Temple's inequality for a quadratic-plus-quartic potential in three dimensions

(a) A particle in three dimensions has H = −∇² + V with V = r⁴/5 + r² (ħ²/2m = 1). E₀ is its lowest energy with angular momentum ℓ = 2. Enclose E₀ from the mean and variance of H in simple states, with a proved bound on the next level.
(b) As in (a), with V = r⁴/2 + r².
(c) As in (a), with V = r⁴ + r².

Bounds are rounded outwards (lower ones down, upper ones up), ρ is rounded down, and energy variances are rounded up. Gaps and percentages come from the rounded numbers as printed.

(a) Writing ψ = r²Yf(r), with Y a spherical harmonic, makes f a radial function in 7 dimensions, with ∇²f = f″ + 6f′/r and weight r⁶.

Let E₁ be the next level in this sector. The harmonic potential V₀ = 9r²/4 has levels eₙ = (3/2)(4n + 7). Since
  V − V₀ + 2 = r⁴/5 − 5r²/4 + 2 = (1/5)(r² − 25/8)² + 3/64 ≥ 0
min–max gives E₁ ≥ 33/2 − 2 = 29/2.

If E₁ ≥ ρ, then (H − E₀)(H − ρ) ≥ 0, so a state of mean energy η < ρ and variance σ² gives Temple's bounds η − σ²/(ρ − η) ≤ E₀ ≤ η. Take ρ = 29/2.

For f = φ = e^(−3r²/4), (H − 21/2)f = (r⁴/5 − 5r²/4)φ. Averaging over the normalized φ², ⟨rⁿ⁺²⟩/⟨rⁿ⟩ = (n + 7)/3, so ⟨r²⟩ = 7/3, ⟨r⁴⟩ = 7, ⟨r⁶⟩ = 77/3 and ⟨r⁸⟩ = 1001/9. Then
  (f, (H − 21/2)f) = ⟨r⁴/5 − 5r²/4⟩ = 7/5 − 35/12 = −91/60
  ‖(H − 21/2)f‖² = ⟨r⁸/25 − r⁶/2 + 25r⁴/16⟩ = 1001/225 − 77/6 + 175/16 = 9191/3600
so η = 21/2 − 91/60 = 539/60 and σ² = 9191/3600 − (91/60)² = 91/360. Thus E₀ ≥ 539/60 − (91/360)/(29/2 − 539/60) > 8.937.

So 8.937 ≤ E₀ ≤ 8.984, a gap of 0.52% of the height above the bottom of the well. Numerically (uncertified) E₀ ≈ 8.9645. On the same scale the lower bound misses it by 0.31%, and the upper by 0.22%. By Eckart's inequality this state has a squared overlap of at least (ρ − η)/(ρ − E₀) ≥ (331/60)/(29/2 − 8.937) ≥ 0.9916 with the true one.

(b) The harmonic potential V₀ = 4r² has levels eₙ = 2(4n + 7). Since
  V − V₀ + 9/2 = r⁴/2 − 3r² + 9/2 = (1/2)(r² − 3)² ≥ 0
min–max gives E₁ ≥ 22 − 9/2 = 35/2.

Take ρ = 35/2.

For f = φ = e^(−11r²/12), (H − 77/6)f = (r⁴/2 − 85r²/36)φ. Averaging over the normalized φ², ⟨rⁿ⁺²⟩/⟨rⁿ⟩ = 3(n + 7)/11, so ⟨r²⟩ = 21/11, ⟨r⁴⟩ = 567/121, ⟨r⁶⟩ = 1701/121 and ⟨r⁸⟩ = 66339/1331. Then
  (f, (H − 77/6)f) = ⟨r⁴/2 − 85r²/36⟩ = 567/242 − 595/132 = −3143/1452
  ‖(H − 77/6)f‖² = ⟨r⁸/4 − 85r⁶/36 + 7225r⁴/1296⟩ = 66339/5324 − 16065/484 + 50575/1936 = 114821/21296
so η = 77/6 − 3143/1452 = 15491/1452 and σ² = 114821/21296 − (3143/1452)² < 0.707. Thus E₀ ≥ 15491/1452 − 0.707/(35/2 − 15491/1452) > 10.565.

So 10.565 ≤ E₀ ≤ 10.669, a gap of 0.98% of the height above the bottom of the well. Numerically (uncertified) E₀ ≈ 10.6310. On the same scale the lower bound misses it by 0.62%, and the upper by 0.36%. By Eckart's inequality this state has a squared overlap of at least (ρ − η)/(ρ − E₀) ≥ (9919/1452)/(35/2 − 10.565) ≥ 0.985 with the true one.

(c) The harmonic potential V₀ = 25r²/4 has levels eₙ = (5/2)(4n + 7). Since
  V − V₀ + 441/64 = r⁴ − 21r²/4 + 441/64 = (r² − 21/8)² ≥ 0
min–max gives E₁ ≥ 55/2 − 441/64 = 1319/64.

Take ρ = 41/2.

For f = φ = e^(−7r²/6), (H − 49/3)f = (r⁴ − 40r²/9)φ. Averaging over the normalized φ², ⟨rⁿ⁺²⟩/⟨rⁿ⟩ = 3(n + 7)/14, so ⟨r²⟩ = 3/2, ⟨r⁴⟩ = 81/28, ⟨r⁶⟩ = 2673/392 and ⟨r⁸⟩ = 104247/5488. Then
  (f, (H − 49/3)f) = ⟨r⁴ − 40r²/9⟩ = 81/28 − 20/3 = −317/84
  ‖(H − 49/3)f‖² = ⟨r⁸ − 80r⁶/9 + 1600r⁴/81⟩ = 104247/5488 − 2970/49 + 400/7 = 85207/5488
so η = 49/3 − 317/84 = 1055/84 and σ² = 85207/5488 − (317/84)² = 3965/3087. Thus E₀ ≥ 1055/84 − (3965/3087)/(41/2 − 1055/84) > 12.397.

So 12.397 ≤ E₀ ≤ 12.560, a gap of 1.3% of the height above the bottom of the well. Numerically (uncertified) E₀ ≈ 12.4856. On the same scale the lower bound misses it by 0.71%, and the upper by 0.60%. By Eckart's inequality this state has a squared overlap of at least (ρ − η)/(ρ − E₀) ≥ (667/84)/(41/2 − 12.397) ≥ 0.979 with the true one.